Contact forces on a line: energy bounds for AAAABB with masses 4 : 3

Particles on a continuous line, at zero total momentum, have H = Σpᵢ²/2mᵢ − Σgᵢⱼ δ(xᵢ − xⱼ), with ħ = 1, masses m_A = 4 and m_B = 3, and couplings g_AA = 0, g_AB = 3 and g_BB = −1. Like particles are bosons. Bound the bottom E of the spectrum of AAAABB, and test its stability.

Bounds given as decimals are rounded outwards (lower ones down, upper ones up), and decimal values of ε down. Percentages come from the printed numbers.

Pairs. If the kinetic energy is shared out as Σaᵢⱼpᵢⱼ², with pᵢⱼ conjugate to xᵢ − xⱼ, each attractive pair contributes at least −g²/4a. With μ the reduced mass, the naive a = 1/(10μ) drops the pairs' overall motion, and Hall and Post's a = (mᵢ + mⱼ)/(2μΣm) does not. Their optimized version also mixes spectators' momenta into each pᵢⱼ (particles are numbered alphabetically). Percentages are gaps to the best upper bound, relative to its size.
The attractive pairs AB get a = 7/120 and E ≥ 8 × (−270/7) = −2160/7 (268%), or a = 49/528 and E ≥ 8 × (−1188/49) = −9504/49 (131%). With p₁₅ = (p₁ − p₅)/2 − (5/46)(p₂ + p₃ + p₄), the shares can be a = 0.16629, rounded down, and E ≥ −108.25 (29%).

Orderings. Cut space into the orderings of the particles, and split each contact's g into shares y and y′ for the two orderings that meet there. In one ordering, give the particles numbers u that step up by y from left to right. Completing the squares |∂ᵢΨ + 2mᵢuᵢΨ|², with Σmu shifted to 0, absorbs those shares and leaves the energy ε = −2[Σmu² − (Σmu)²/Σm], so E ≥ min ε. One choice is y = g/2. Another is Barta's, 2mᵢuᵢ = −∂ᵢ ln ψ for ψ = exp(−Σκᵢⱼ|xᵢ − xⱼ|) with κ = μg, and then ε is ψ's local energy. Mirror images are counted together.
Here κ = 0 (AA), 36/7 (AB) and −3/2 (BB).
ordering | ε for y = g/2 | 2mu from ψ | its ε
AAAABB | −633/44 | −72/7, −72/7, −72/7, −72/7, 309/14, 267/14 | −194.71
AAABAB | −1377/11 | −72/7, −72/7, −72/7, 165/14, 0, 267/14 | −123.45
AAABBA | −1833/44 | −72/7, −72/7, −72/7, 165/14, 123/14, 72/7 | −88.92
AABAAB | −1305/11 | −72/7, −72/7, 3/2, 0, 0, 267/14 | −87.45
AABABA | −2529/11 | −72/7, −72/7, 3/2, 0, 123/14, 72/7 | −52.92
AABBAA | −203/4 | −72/7, −72/7, 3/2, −3/2, 72/7, 72/7 | −53.65
ABAAAB | −945/11 | −72/7, −123/14, 0, 0, 0, 267/14 | −86.71
ABAABA | −171 | −72/7, −123/14, 0, 0, 123/14, 72/7 | −1461/28
BAAAAB | −27 | −267/14, 0, 0, 0, 0, 267/14 | −121.24
Halving is limited by AABABA, where u = (0, 0, 3/2, 3, 9/2, 6) and E ≥ −2[495/2 − 54²/22] = −2529/11 (174%). Barta's choice is limited by AAAABB, and gives E ≥ −194.71 (132%).

Best shares. Maximizing min ε, with y + y′ ≥ g at each contact, is a convex problem, whose solution is rounded here. The last column compares its multipliers with the orderings' probabilities in the best one-term trial state, each rounded so that they add up to 1.
ordering | y | ε | probability
AAAABB | 0, 0, 0, 3.39, −0.5 | −86.80 | 0.100 / 0.060
AAABAB | 0, 0, 2.26, −0.39, 1.96 | −86.36 | 0.127 / 0.101
AAABBA | 0, 0, 2.69, −0.5, 1.04 | −86.61 | 0.128 / 0.132
AABAAB | 0, 1.25, 0.74, 0, 2.29 | −86.57 | 0.143 / 0.138
AABABA | 0, 1.54, 0.31, 1.11, 0.71 | −86.85 | 0.146 / 0.180
AABBAA | 0, 1.89, −0.5, 1.89, 0 | −86.82 | 0.068 / 0.082
ABAAAB | 0.31, 1.75, 0, 0, 2.51 | −86.90 | 0.146 / 0.151
ABAABA | 0.49, 1.46, 0, 1.46, 0.49 | −86.42 | 0.077 / 0.098
BAAAAB | 2.69, 0, 0, 0, 2.69 | −86.84 | 0.065 / 0.058
So E ≥ −86.90, and with six decimals in y, E ≥ −86.68 (3.4%, 0.09 s).

Upper bounds. The state exp(−Σ c × gap between neighbours) is continuous if each rate c depends only on the two groups that the gap separates, and an ordering then has weight Π1/c, as does its mirror image.
Barta's ψ has c = 72/7 (A|AAABB), 267/14 (B|AAAAB), 144/7 (AA|AABB), 267/14 (AB|AAAB), 288/7 (BB|AAAA), 216/7 (AAA|ABB) and 267/14 (AAB|AAB), and the weighted mean of its unrounded ε gives E ≤ −79.49. Rates (13, 17, 23, 21, 35, 30, 22) give −83.11, and a sum of six such terms gives −83.85 (7.6 s).

Result. The same method bounds the fragments, whose energies are the break-up thresholds. For the whole cluster, −86.68 ≤ E ≤ −83.85. The thresholds obey E(AAABB) ≥ −59.33, E(AAAAB) ≥ −37.86, E(AAAB) + E(AB) ≥ −34.80 and E(AABB) + E(AA) ≥ −34.73, and the rest are no lower than the last, so AAAABB is stable by at least 24.